Gap of a valence-bond solid of spin 3/2

An infinite chain repeats the sites A, B, of spins 3/2, 3/2. H = Σhᵢ has 3P(3) on AB and 3P(2) + P(3) on BA, where P(J) projects two neighbours on total spin J. Bound the bulk gap Δ.

All bounds are rounded outwards (lower ones down, upper ones up). The percentage width comes from the printed bounds, as does the percentage after “at least”, which is rounded down.

The ground state Ω has n = 1, 2 spin-½ singlets on AB, BA, which caps J at 2, 1, and is unique by the AKLT argument. With x = Sᵢ·Sᵢ₊₁:
AB: J = 0, 1, 2, 3 has x = −15/4, −11/4, −3/4, 9/4, so h = (4x + 15)(4x + 11)(4x + 3)/1920
BA: J = 0, 1, 2, 3 has x = −15/4, −11/4, −3/4, 9/4, so h = −(4x + 15)(4x + 11)(28x − 69)/2880

Upper bounds. The single mode ΣuᵢSᵢᶻΩ is orthogonal to Ω. Sᵢᶻ raises a bond's total spin J by at most 1, so the bond costs K|uᵢ − uᵢ₊₁|², with K the product of the top J's probability, the mean squared matrix element and the first penalty. Correlations are ⟨SᵢᶻSⱼᶻ⟩ = (Sᵢ+1)(Sⱼ+1)/3 times −n/(n+2) for each bond between.
bond | J: probability | squared element | K | −n/(n+2)
AB | 0: 1/6, 1: 5/12, 2: 5/12 | 2 → 3: 7/20 | 7/16 | −1/3
BA | 0: 3/8, 1: 5/8 | 1 → 2: 2/3 | 5/4 | −1/2
For uᵢ = (−1)ⁱ a cell has energy 27/4 and squared norm 25/3, so Δ ≤ 81/100. Optimizing a plane wave that alters Ω's matrix-product tensors on 1, 2, 3, 4 sites (7, 30, 94, 386 parameters, 0.6 s) gives Δ ≤ 0.761, 0.672, 0.6622, 0.6606 at a phase per cell of 0. On 3 sites, waves with Sᶻ = 0, 1, 2 give 0.6622, 0.6622, 1.16.

On three sites the penalized spins of the two bonds overlap by 6j symbols. The lowest sectors of h₁ + h₂ with several states in which both bonds can be penalized:
sites | total spin | bond spins | overlaps | least nonzero level
ABA | 3/2 | 3 × 2,3 | [[√35/20,1/20]] | 200E³ − 1400E² + 2841E − 1638 = 0, E = 0.9953
ABA | 5/2 | 3 × 2,3 | [[√10/5,1/5]] | 25E³ − 175E² + 282E − 126 = 0, E = 0.7921
ABA | 7/2 | 3 × 2,3 | [[√3/2,1/2]] | 2E² − 14E + 15 = 0, E = (7 − √19)/2
BAB has the same least levels as ABA.
Over all sectors, listed or not, the nonzero levels are at least 0.7921 on ABA and BAB. As H² ≥ Σ(hᵢ + hᵢ₊₁)² − Σhᵢ², and h² is at most its largest weight times h, H² ≥ γH holds with γ, set by AB, equal to 0.7921 + 0.7921 − 3, which is not positive.

A short certificate, checked exactly:
on ABAB, 0.45{h₁,h₂} + {h₁,h₃} + 0.46{h₂,h₃} + 1.8P₁(3) + 4.05P₂(2) + 0.6P₂(3) + 1.68P₃(3) ≥ 0
on BABA, 0.54{h₁,h₂} + {h₁,h₃} + 0.55{h₂,h₃} + 1.95P₁(2) + 4.5P₂(3) + 1.98P₃(2) + 0.06P₃(3) ≥ 0
More distant products are ≥ 0, so adding the translates gives H² ≥ 0.34H, and Δ ≥ 0.34.

Lower bounds. Let εₘ be the least nonzero level of m consecutive terms with open ends. Terms more than 1 apart commute, so their products are ≥ 0, and ‖h‖ ≤ 3. Squaring the block and adding its translates, as Knabe did, then gives Δ ≥ (mεₘ − 3)/(m − 1). Gosset and Mozgunov's weights j(m + 1 − j) on the terms give (28/27)(ε₆ − 9/28) at m = 6. More flexibly, a semidefinite program makes Σᵢⱼhᵢhⱼ/(m − |i − j|) − γΣhᵢ/m + Y⊗1 − 1⊗Y ≥ 0 on the block, where Y acts on the excited states of m − 1 terms, within each total spin. Over all translates Y cancels and only distant products are missing, so H² ≥ γH and Δ ≥ γ.
m | largest matrix | εₘ ≥ | its total spin and sites | Knabe | Gosset–Mozgunov | unknowns in Y | γ | seconds
2 | 4 | 0.7921 | 5/2, ABA | none | none | 3 | fails (≈ −0.92) | 0.02
3 | 11 | 0.7249 | 2, ABAB | none | none | 34 | 0.423 | 0.1
4 | 36 | 0.7642 | 5/2, ABABA | 0.0189 | 0.195 | 371 | 0.637 | 0.3
5 | 120 | 0.7450 | 2, ABABAB | 0.181 | 0.346 | 4316 | 0.6552 | 17
6 | 426 | 0.7348 | 5/2, ABABABA | 0.281 | 0.428 | – | not run | 0.8

What mattered at m = 4. Each version of that inequality is limited by a worst block state (uncertified), whose products at distance 0, 1, … add up to about the best γ, in units of its energy. With Y = 0 it has 16, 34, 34, 16% of its energy on successive terms (averaged over degenerate states), whereas Y forces equal shares, on average over where the block starts.
version | % of its energy in the leading parts of h | products by distance | γ
Y = 0 | AB(3): 49, BA(2): 45, BA(3): 6 | 2.877, −2.938, 0.270, 0.005 | 0.213
no products beyond distance 1 | AB(3): 48, BA(2): 46, BA(3): 6 | 2.871, −2.891 | none
full | AB(3): 50, BA(2): 47, BA(3): 3 | 2.932, −2.611, 0.303, 0.015 | 0.637

So 0.6552 ≤ Δ ≤ 0.6606, a width of 0.82% of the upper bound. The bound from the best explicit u above is too high by at least 22%.